Li₃He¹⁰⁺ as a rhombus: a lower bound from the local energy of a combination of Slater functions

An electron moves around these fixed nuclei, with positions (x, y, z) in bohr:
  1: charge 2 at (0.528, 0, 0)
  2: charge 3 at (−0.342, 0, 0)
  3: charge 3 at (0.093, 0.25, 0)
  4: charge 3 at (0.093, −0.25, 0)
E is the ground-state energy. In atomic units, without the constant repulsion between the nuclei, H = −∇²/2 + V, where V is the sum over the nuclei of −(charge)/(distance from the nucleus). Write Δ for ∇².
A variational calculation with many Gaussians gives E ≈ −22.02 (computed). The task is to prove a lower bound without a basis set.

Terms that are alike share a coefficient, and are written as sums:
  Σ is over all the nuclei
  Σ_A is over nucleus 1
  Σ_B is over nucleus 2
  Σ_C is over nuclei 3 and 4
  Σ_K is over the pairs (1, 3) and (1, 4), 0.50 apart
  Σ_L is over the pairs (2, 3) and (2, 4), 0.50 apart
  Σ_M is over the pair (3, 4), 0.50 apart
  Σ_T is over the triple (1, 3, 4)
  Σ_U is over the triple (2, 3, 4)
Inside a sum, a, b and d are the electron's distances from the first, second and third nucleus. So |∇a| = 1 and Δa = 2/a, and c = ∇a·∇b is the cosine of the angle between the directions to the two nuclei. Also r² = x² + y² + z².

For a positive function P, which may have cusps but no kink across a surface, the local energy of φ = P is
  W = Hφ/φ = V − ΔP/(2P).
For any state ψ, integration by parts gives ⟨ψ|H − W|ψ⟩ = ∫|∇ψ − ψ∇φ/φ|²/2 ≥ 0, so E ≥ inf W (Barta's inequality). If P is a linear combination of fixed functions, W ≥ a given bound is one linear constraint on the coefficients for each point, so the best bound comes from linear programs, and needs no integrals. Only a few constraints are active. Adding a multiple of f to P changes W at the rate ((V − W)f − Δf/2)/P. The sum of these rates, weighted by the active constraints' Lagrange multipliers, is the rate at which the best bound starts to change, so it gives the coefficient's sign. The exception is an f that outgrows P far away, as a negative coefficient would then make P negative. Limits are for ε → 0⁺. Where W diverges, the constraint is that its leading coefficient is not negative, and the rates are those of that coefficient. The rates use the printed coefficients. Multipliers and optimized values are only computed. The multipliers add up to 1, apart from those where W diverges, and negligible ones are left out. “Proved” means that P > 0 and W ≥ the bound were verified for all configurations by interval arithmetic on boxes, with 1/r as a coordinate far away, and with each pole bounded through its coefficient. Proved bounds are rounded down, and the gaps and their percentages come from the bounds and E as printed.

Far away, W tends to −k²/2 if P falls off as exp(−kr), so the bound can only approach E if k ≤ √(−2E) ≈ 6.64. Start with equal orbitals on all the nuclei, P = Σ(exp(−6.1a)). At a nucleus, W has a pole with coefficient 6.1/P minus the charge. For one nucleus of each kind:
  nucleus 1: P ≈ 1.099, coefficient 3.551
  nucleus 2: P ≈ 1.099, coefficient 2.551
  nucleus 3: P ≈ 1.141, coefficient 2.346
No pole is negative, and E ≥ −32.8 is proved, which leaves a gap of 11 to the computed E. W is lowest at (−0.02, 0, 0), 0.27 from nuclei 3 and 4, which is constraint (1).

Each new term comes from a scan of simple ones, with exponents and constants sized from the variational calculation. Every candidate in turn is added, with all the coefficients roughly optimized, and is set aside if that fails or makes them very large. One of the rest is picked by how close its bound comes to the computed E, with a penalty for a long formula. The other candidates shown are sampled afterwards, favouring those that gain, but leaving out any that beat it or nearly tie. Pairs of the candidates shown are tried too, though some may be skipped. A pair is kept only if it looks clearly better than those tried that include the term picked and have no tiny coefficient. The search also tries dropping a term that it added earlier. These tries are reported only when they are adopted.

Round 1. About 120 candidates are tried for a term βf, including these:
  f = exp(−6.1√(0.1 + r²)), Δf = (37.21r²/(0.1 + r²) + 6.1r²/((0.1 + r²)√(0.1 + r²)) − 18.3/√(0.1 + r²)) exp(−6.1√(0.1 + r²)).
  f = Σ_U(exp(−2.1a − 2.1b − 2.1d)).
  f = Σ_K(exp(−1.22a − 4.88b)), Δf = Σ_K((−2.44/a − 9.76/b + 1.4884(17 + 8c)) exp(−1.22a − 4.88b)).
  f = r² exp(−6.1√(0.1 + r²)), Δf = (6 + 37.21r⁴/(0.1 + r²) + 6.1r⁴/((0.1 + r²)√(0.1 + r²)) − 42.7r²/√(0.1 + r²)) exp(−6.1√(0.1 + r²)). It outgrows P far away, so β ≥ 0.
  f = Σ_L((a + b) exp(−3.05a − 3.05b)), Δf = Σ_L((2/a − 6.1(a + b)/a + 2/b − 6.1(a + b)/b − 12.2(1 + c) + 18.605(1 + c)(a + b)) exp(−3.05a − 3.05b)). It outgrows P far away, so β ≥ 0.
  f = Σ_K((a + b)² exp(−3.05a − 3.05b)), Δf = Σ_K((4(a + b)/a − 6.1(a + b)²/a + 4(a + b)/b − 6.1(a + b)²/b + 4(1 + c) − 24.4(1 + c)(a + b) + 18.605(1 + c)(a + b)²) exp(−3.05a − 3.05b)). It outgrows P far away, so β ≥ 0.
  f = Σ_M(b² exp(−6.1a) + a² exp(−6.1b)), Δf = Σ_M((6 − 12.2b²/a + 37.21b² − 24.4bc) exp(−6.1a) + (6 − 12.2a²/b + 37.21a² − 24.4ac) exp(−6.1b)). It outgrows P far away, so β ≥ 0.
With all the coefficients optimized again:
  f | rate at (1) | best β | bound
  exp(−6.1√(0.1 + r²)) | 7.0 | 8.4 | −26.3
  Σ_U(exp(−2.1a − 2.1b − 2.1d)) | 5.7 | 9.1 | −27.8
  Σ_K(exp(−1.22a − 4.88b)) | 1.4 | 0.89 | −32.3
  r² exp(−6.1√(0.1 + r²)) | −0.78 | no gain (meaning under about 1% of what is left to gain)
  Σ_L((a + b) exp(−3.05a − 3.05b)) | 2.7 | 4.7 | −28.7
  Σ_K((a + b)² exp(−3.05a − 3.05b)) | 0.99 | 2.7 | −31.8
  Σ_M(b² exp(−6.1a) + a² exp(−6.1b)) | −3.5 | no gain
Keep exp(−6.1√(0.1 + r²)), so that P = Σ(exp(−6.1a)) + β exp(−6.1√(0.1 + r²)).
With β = 8, E ≥ −26.4 is proved, which leaves a gap of 4.4.

Round 2. About 120 candidates are tried for a term γf, including these:
  f = Σ_C(a exp(−20a)), Δf = Σ_C((2/a − 80 + 400a) exp(−20a)).
  f = Σ_K(exp(−3.05a − 6.1b)), Δf = Σ_K((−6.1/a − 12.2/b + 9.3025(5 + 4c)) exp(−3.05a − 6.1b)).
  f = Σ_T(exp(−2.1a − 2.1b − 2.1d)).
  f = Σ_K(ab exp(−10a − 10b)), Δf = Σ_K((2a/b + 2b/a − 20a(2 + c) − 20b(2 + c) + 2c + 200ab(1 + c)) exp(−10a − 10b)).
  f = Σ_C(a exp(−10a)), Δf = Σ_C((2/a − 40 + 100a) exp(−10a)).
  f = Σ_K((a − b)² exp(−3.05a − 3.05b)), Δf = Σ_K((4(a − b)/a − 6.1(a − b)²/a − 4(a − b)/b − 6.1(a − b)²/b + 4(1 − c) + 18.605(1 + c)(a − b)²) exp(−3.05a − 3.05b)).
With all the coefficients optimized again:
  f | best γ | bound
  Σ_C(a exp(−20a)) | −1.5 | −26.2
  Σ_K(exp(−3.05a − 6.1b)) | 0.88 | −24.7
  Σ_T(exp(−2.1a − 2.1b − 2.1d)) | 1.2 | −24.5
  Σ_K(ab exp(−10a − 10b)) | 84 | −25.0
  Σ_C(a exp(−10a)) | 0.79 | −26.2
  Σ_K((a − b)² exp(−3.05a − 3.05b)) | −2.1 | −24.4
Keep Σ_K((a − b)² exp(−3.05a − 3.05b)), so that P = Σ(exp(−6.1a)) + β exp(−6.1√(0.1 + r²)) + γ Σ_K((a − b)² exp(−3.05a − 3.05b)).
With γ = −2 and β = 4.7, E ≥ −24.4 is proved, which leaves a gap of 2.4.
At the optimum, the active constraints are:
  (1) (−0.21, 0.26, 0), 0.29 from nucleus 2: multiplier 0.52
  (2) (0.159, 0.151, 0), 0.12 from nucleus 3: multiplier 0.48

Round 3. So far k = 6.1. Try other values in P = Σ(exp(−ka)) + β exp(−k√(0.1 + r²)) + γ Σ_K((a − b)² exp(−0.5ka − 0.5kb)), optimizing the coefficients for each:
  k = 4.7: −27.4394
  k = 5.3: −25.8634
  k = 5.7: −24.9191
  k = 6.1: −24.3836
  k = 6.2: −24.3836
  k = 6.6: −24.9977
So k stays at 6.1.

Round 4. About 120 candidates are tried for a term δf, including these:
  f = Σ_M(exp(−3.05a − 3.05b)/(a + b)), Δf = Σ_M((−6.1/(a(a + b)) − 6.1/(b(a + b)) + 18.605(1 + c)/(a + b) − 2/(a(a + b)²) − 2/(b(a + b)²) + 12.2(1 + c)/(a + b)² + 4(1 + c)/(a + b)³) exp(−3.05a − 3.05b)).
  f = Σ_L(exp(−1.22a − 4.88b)), Δf = Σ_L((−2.44/a − 9.76/b + 1.4884(17 + 8c)) exp(−1.22a − 4.88b)).
  f = Σ_A(a exp(−6.1a)), Δf = Σ_A((2/a − 24.4 + 37.21a) exp(−6.1a)). It outgrows P far away, so δ ≥ 0.
  f = Σ_B(exp(−6.1a)/(0.3 + a)), Δf = Σ_B((−12.2/(a(0.3 + a)) + 37.21/(0.3 + a) − 2/(a(0.3 + a)²) + 12.2/(0.3 + a)² + 2/(0.3 + a)³) exp(−6.1a)).
With all the coefficients optimized again:
  f | rates at (1), (2) | weighted sum | best δ | bound
  Σ_M(exp(−3.05a − 3.05b)/(a + b)) | −1.3, 9.4 | 3.8 | 0.11 | −24.20
  Σ_L(exp(−1.22a − 4.88b)) | 1.3, 1.4 | 1.3 | 0.85 | −23.72
  Σ_A(a exp(−6.1a)) | −0.085, −0.42 | −0.25 | no gain
  Σ_B(exp(−6.1a)/(0.3 + a)) | −3.8, −1.5 | −2.7 | −0.090 | −24.13
Keep Σ_L(exp(−1.22a − 4.88b)), so that P = Σ(exp(−6.1a)) + β exp(−6.1√(0.1 + r²)) + γ Σ_K((a − b)² exp(−3.05a − 3.05b)) + δ Σ_L(exp(−1.22a − 4.88b)).
With δ = 0.9, γ = −5 and β = 5, E ≥ −23.74 is proved, which leaves a gap of 1.7.

Round 5. About 120 candidates are tried for a term ηf, including these:
  f = Σ_B(a³ exp(−6.1a)), Δf = Σ_B((12a − 48.8a² + 37.21a³) exp(−6.1a)). It outgrows P far away, so η ≥ 0.
  f = Σ_L((a − b) exp(−6.1a)), Δf = Σ_L((2/a − 12.2(a − b)/a − 2/b + 12.2(c − 1) + 37.21(a − b)) exp(−6.1a)).
  f = Σ_B(exp(−6.1a)), Δf = Σ_B((37.21 − 12.2/a) exp(−6.1a)).
  f = Σ_L(exp(−5a − 5b)), Δf = Σ_L((−10/a − 10/b + 50 + 50c) exp(−5a − 5b)).
  f = Σ_B(exp(−6.1a)/(1 + a)), Δf = Σ_B((−12.2/(a(1 + a)) + 37.21/(1 + a) − 2/(a(1 + a)²) + 12.2/(1 + a)² + 2/(1 + a)³) exp(−6.1a)).
  f = Σ_T(exp(−2.1a − 2.1b − 2.1d)).
With all the coefficients optimized again:
  f | best η | bound
  Σ_B(a³ exp(−6.1a)) | no gain
  Σ_L((a − b) exp(−6.1a)) | 0.38 | −23.25
  Σ_B(exp(−6.1a)) | 0.27 | −23.59
  Σ_L(exp(−5a − 5b)) | 0.31 | −23.60
  Σ_B(exp(−6.1a)/(1 + a)) | 0.20 | −23.67
  Σ_T(exp(−2.1a − 2.1b − 2.1d)) | −0.26 | −23.68
Keep Σ_L((a − b) exp(−6.1a)), so that P = Σ(exp(−6.1a)) + β exp(−6.1√(0.1 + r²)) + γ Σ_K((a − b)² exp(−3.05a − 3.05b)) + δ Σ_L(exp(−1.22a − 4.88b)) + η Σ_L((a − b) exp(−6.1a)).
With η = 0.3, δ = 0.8, γ = −4.8 and β = 3.6, E ≥ −23.28 is proved, which leaves a gap of 1.3.

Round 6. About 120 candidates are tried for a term ζf, including these:
  f = exp(−6.1√(0.3 + r²)), Δf = (37.21r²/(0.3 + r²) + 6.1r²/((0.3 + r²)√(0.3 + r²)) − 18.3/√(0.3 + r²)) exp(−6.1√(0.3 + r²)).
  f = Σ_K((b² − a²) exp(−10b)), Δf = Σ_K((20a²/b − 60b − 100a² + 40ac + 100b²) exp(−10b)).
  f = Σ_L(exp(−6.1a − 3.05b)), Δf = Σ_L((−12.2/a − 6.1/b + 9.3025(5 + 4c)) exp(−6.1a − 3.05b)).
  f = Σ_M(exp(−6.1a − 3.05b) + exp(−3.05a − 6.1b)), Δf = Σ_M((−12.2/a − 6.1/b + 9.3025(5 + 4c)) exp(−6.1a − 3.05b) + (−6.1/a − 12.2/b + 9.3025(5 + 4c)) exp(−3.05a − 6.1b)).
  f = Σ_U(exp(−2.1a − 2.1b − 2.1d)).
  f = Σ_K((a − b) exp(−6.1a)), Δf = Σ_K((2/a − 12.2(a − b)/a − 2/b + 12.2(c − 1) + 37.21(a − b)) exp(−6.1a)).
  f = Σ_C(exp(−20a)), Δf = Σ_C((400 − 40/a) exp(−20a)).
With all the coefficients optimized again:
  f | best ζ | bound
  exp(−6.1√(0.3 + r²)) | no gain
  Σ_K((b² − a²) exp(−10b)) | 0.51 | −23.03
  Σ_L(exp(−6.1a − 3.05b)) | −0.092 | −23.22
  Σ_M(exp(−6.1a − 3.05b) + exp(−3.05a − 6.1b)) | no gain
  Σ_U(exp(−2.1a − 2.1b − 2.1d)) | no gain
  Σ_K((a − b) exp(−6.1a)) | 0.15 | −23.22
  Σ_C(exp(−20a)) | −0.072 | −23.16
Keep Σ_K((b² − a²) exp(−10b)), so that P = Σ(exp(−6.1a)) + β exp(−6.1√(0.1 + r²)) + γ Σ_K((a − b)² exp(−3.05a − 3.05b)) + δ Σ_L(exp(−1.22a − 4.88b)) + η Σ_L((a − b) exp(−6.1a)) + ζ Σ_K((b² − a²) exp(−10b)).
With ζ = 0.5, η = 0.4, δ = 0.58, γ = −5 and β = 3.06, E ≥ −23.07 is proved, which leaves a gap of 1.1.

In all, P = Σ(exp(−6.1a)) + 3.06 exp(−6.1√(0.1 + r²)) − 5 Σ_K((a − b)² exp(−3.05a − 3.05b)) + 0.58 Σ_L(exp(−1.22a − 4.88b)) + 0.4 Σ_L((a − b) exp(−6.1a)) + 0.5 Σ_K((b² − a²) exp(−10b))
gives E ≥ −23.07. The gap is 4.8% of the binding energy, −E.